Magnetization curves of an Ising model on the 1/5-depleted square lattice, with J₁, J₁′, J₂ and J₂′

The infinite 1/5-depleted square lattice consists of the integer points (x, y) with x + 2y not divisible by 5, with metric R² = x² + y². Each site has a spin σ = ±1, and H = Σ J σᵢσⱼ, counting each pair once, with couplings labelled by symmetry class.

class | R² | example | pairs per site
1 | 1 | (1,0) to (2,0) | 1
1′ | 1 | (0,1) to (1,1) | 1/2
2 | 2 | (1,0) to (0,1), ends share no class-1 neighbours | 1
2′ | 2 | (1,0) to (2,1), ends share 2 class-1 neighbours | 1/2

Bound the least energy per site E₀ at each magnetization M from 0 to 1, for (J₁, J₁′, J₂, J₂′) = (5, 4, 2, 1), (8, −2, 7, 7), (12, 1, −10, 10) and (8, 7, 1, −3).

With spatial averages M = ⟨σ⟩ and C = ⟨σᵢσⱼ⟩, the energy per site is E = J₁C₁ + (1/2)J₁′C₁′ + J₂C₂ + (1/2)J₂′C₂′. An inequality that holds in every state of a small cluster can be averaged over all the cluster's symmetry images. That makes it a linear constraint on these moments in any configuration, periodic or not. Below, a, b, c, … are the values on a cluster's sites, in order, and brackets give the classes of their pairs. Coexisting domains of two structures attain the chord between their points (M, E). Kanamori's method proves a chord to be E₀ by writing E minus the chord as a sum of nonnegative terms.

For (5, 4, 2, 1), E = 5C₁ + 2C₁′ + 2C₂ + (1/2)C₂′. A search of periodic cells suggests these structures, with moments (M, C₁, C₁′, C₂, C₂′):
I: σ = −1 only where 2x − y ≡ 2, 3 mod 5 (4-site cell); (0, −1, 1, −1, 1); E = −9/2
II: σ = −1 only where 2x − y ≡ 1, 4, 8, 12 mod 15 (12-site cell); (1/3, −1/3, −1/3, −1/3, 1/3); E = −17/6
III: σ = −1 only where 2x − y ≡ 2 mod 5 (4-site cell); (1/2, 0, 0, 0, 0); E = 0
IV: σ = +1 everywhere; (1, 1, 1, 1, 1); E = 19/2

On the pair a (1,0), b (2,0) [in class 1], L₁ = ⟨(1−a)(1−b)⟩ = 1 − 2M + C₁ ≥ 0.
On the right triangle a (1,0), b (0,1), c (1,1) [ac in class 1; bc in 1′; ab in 2], ⟨(a+b+c)²⟩ = 3 + 2C₁ + 2C₁′ + 2C₂ ≥ 1, as the sum is odd, so L₂ = 1 + C₁ + C₁′ + C₂ ≥ 0.
On the square a (1,0), b (2,0), c (1,1), d (2,1) [ab, ac, bd, cd in 1; ad, bc in 2′], ⟨(a+b+c+d−1)²⟩ = 5 − 8M + 8C₁ + 4C₂′ ≥ 1, so L₃ = 1 − 2M + 2C₁ + C₂′ ≥ 0.
Chord I–II is exact, as E − (5M − 9/2) = 2L₁ + 2L₂ + (1/2)L₃ ≥ 0.
On (1,0), (0,1) [in class 2], L₄ = ⟨(1−a)(1−b)⟩ = 1 − 2M + C₂ ≥ 0.
On (0,1), (1,1) [in class 1′], L₅ = ⟨(1−a)(1−b)⟩ = 1 − 2M + C₁′ ≥ 0.
Chord II–III is exact, as E − (17M − 17/2) = 4L₁ + (1/2)L₃ + 2L₄ + 2L₅ ≥ 0.
On (1,0), (2,1) [in class 2′], L₆ = ⟨(1−a)(1−b)⟩ = 1 − 2M + C₂′ ≥ 0.
Chord III–IV is exact, as E − (19M − 19/2) = 5L₁ + 2L₄ + 2L₅ + (1/2)L₆ ≥ 0.

So in a field, with energy E − hM, M = 0 for 0 < h < 5, M = 1/3 for 5 < h < 17, M = 1/2 for 17 < h < 19 and M = 1 for h > 19. A linear program at fixed M also bounds E₀, starting from the range that the one-site moment leaves each term alone (Fréchet's inequalities). The table gives its bound at the M of I, II and III as larger clusters are admitted, and the worst gap there, relative to the 9/2 by which I beats a random arrangement with the same M, which has E = 0.

M | 0 | 1/3 | 1/2 | gap
each term alone (Fréchet) | −19/2 | −19/6 | 0 | 111%
plus L on ≤ 3 sites | −11/2 | −19/6 | 0 | 22%
plus L on ≤ 4 sites | −9/2 | −17/6 | 0 | 0

For (8, −2, 7, 7), E = 8C₁ − C₁′ + 7C₂ + (7/2)C₂′. The candidates are:
I: M = 0, E = −25/2
V: σ = −1 only where 3x + y ≡ 1, 4 mod 10 (8-site cell); (1/2, 0, 1, 0, 0); E = −1
IV: M = 1, E = 35/2

Chord I–V is exact, as E − (23M − 25/2) = L₁ + (7/2)L₃ + 7L₄ + (1 − C₁′) ≥ 0.
Chord V–IV is exact, as E − (37M − 39/2) = 8L₁ + 7L₄ + (7/2)L₆ + (1 − C₁′) ≥ 0.
So M = 0 for 0 < h < 23, M = 1/2 for 23 < h < 37 and M = 1 for h > 37. At M = 0 the linear program's bound, with Fréchet's inequalities always kept, drops from −25/2 to −39/2 without L₃. No other single L matters there.

For (12, 1, −10, 10), E = 12C₁ + (1/2)C₁′ − 10C₂ + 5C₂′. The candidates are:
VI: σ = −1 only where x + y ≡ 0 mod 2 (8-site cell); (0, −1, −1, 1, 1); E = −35/2
VII: σ = −1 only at (0,−1), (−1,0), (1,0), (0,1), with periods (4,−2), (2,4) (16-site cell); (1/2, 0, 0, 1, 0); E = −10
IV: M = 1, E = 15/2

Chord VI–VII is exact, as E − (15M − 35/2) = 2L₁ + 5L₃ + (1/2)L₅ + 10(1 − C₂) ≥ 0.
Chord VII–IV is exact, as E − (35M − 55/2) = 12L₁ + (1/2)L₅ + 5L₆ + 10(1 − C₂) ≥ 0.
So M = 0 for 0 < h < 15, M = 1/2 for 15 < h < 35 and M = 1 for h > 35. At M = 0 the linear program's bound drops from −35/2 to −55/2 without L₃. No other single L matters there.

For (8, 7, 1, −3), E = 8C₁ + (7/2)C₁′ + C₂ − (3/2)C₂′. The candidates are:
VI: M = 0, E = −12
VIII: σ = −1 only at (1,−1), (−1,0), (3,0), (0,1), (2,2), (0,3), with periods (4,−2), (2,4) (16-site cell); (1/4, −1/2, −1/2, 0, 1); E = −29/4
IX: σ = −1 only where 3x + y ≡ 2, 8 mod 10 (8-site cell); (1/2, 0, 0, 0, 1); E = −3/2
IV: M = 1, E = 11

Chord VI–VIII is exact, as E − (19M − 12) = 7L₁ + L₂ + (5/2)L₅ + (3/2)(1 − C₂′) ≥ 0.
On a (0,−1), b (1,−1), c (−1,0), d (1,0), e (2,0), f (0,1), g (1,1), add these lines, whose means follow the arrows:
  c − g − 2(a + e + f) − 3(b + d) → −12M
  2de + ab → 3C₁
  2bd + fg → 3C₁′
  2be + ad + df → 4C₂
  −2eg → −2C₂′
  af − cd → 0, in a further class 3′, with R² = 4
  bf − cg → 0, in a further class 4, with R² = 5
  ag − bc → 0, in a further class 4′, with R² = 5
Over 2⁷ states the least sum is −8, so L₇ = 8 − 12M + 3C₁ + 3C₁′ + 4C₂ − 2C₂′ ≥ 0.
Chord VIII–IX is exact, as E − (23M − 13) = (29/4)L₁ + (11/4)L₅ + (1/4)L₇ + (1 − C₂′) ≥ 0.
Chord IX–IV is exact, as E − (25M − 14) = 8L₁ + L₄ + (7/2)L₅ + (3/2)(1 − C₂′) ≥ 0.
So M = 0 for 0 < h < 19, M = 1/4 for 19 < h < 23, M = 1/2 for 23 < h < 25 and M = 1 for h > 25. At M = 0 the linear program's bound drops from −12 to −13 without L₂. No other single L matters there.

The searches whose results were kept took 0.04 s, with candidate clusters and inequalities already listed.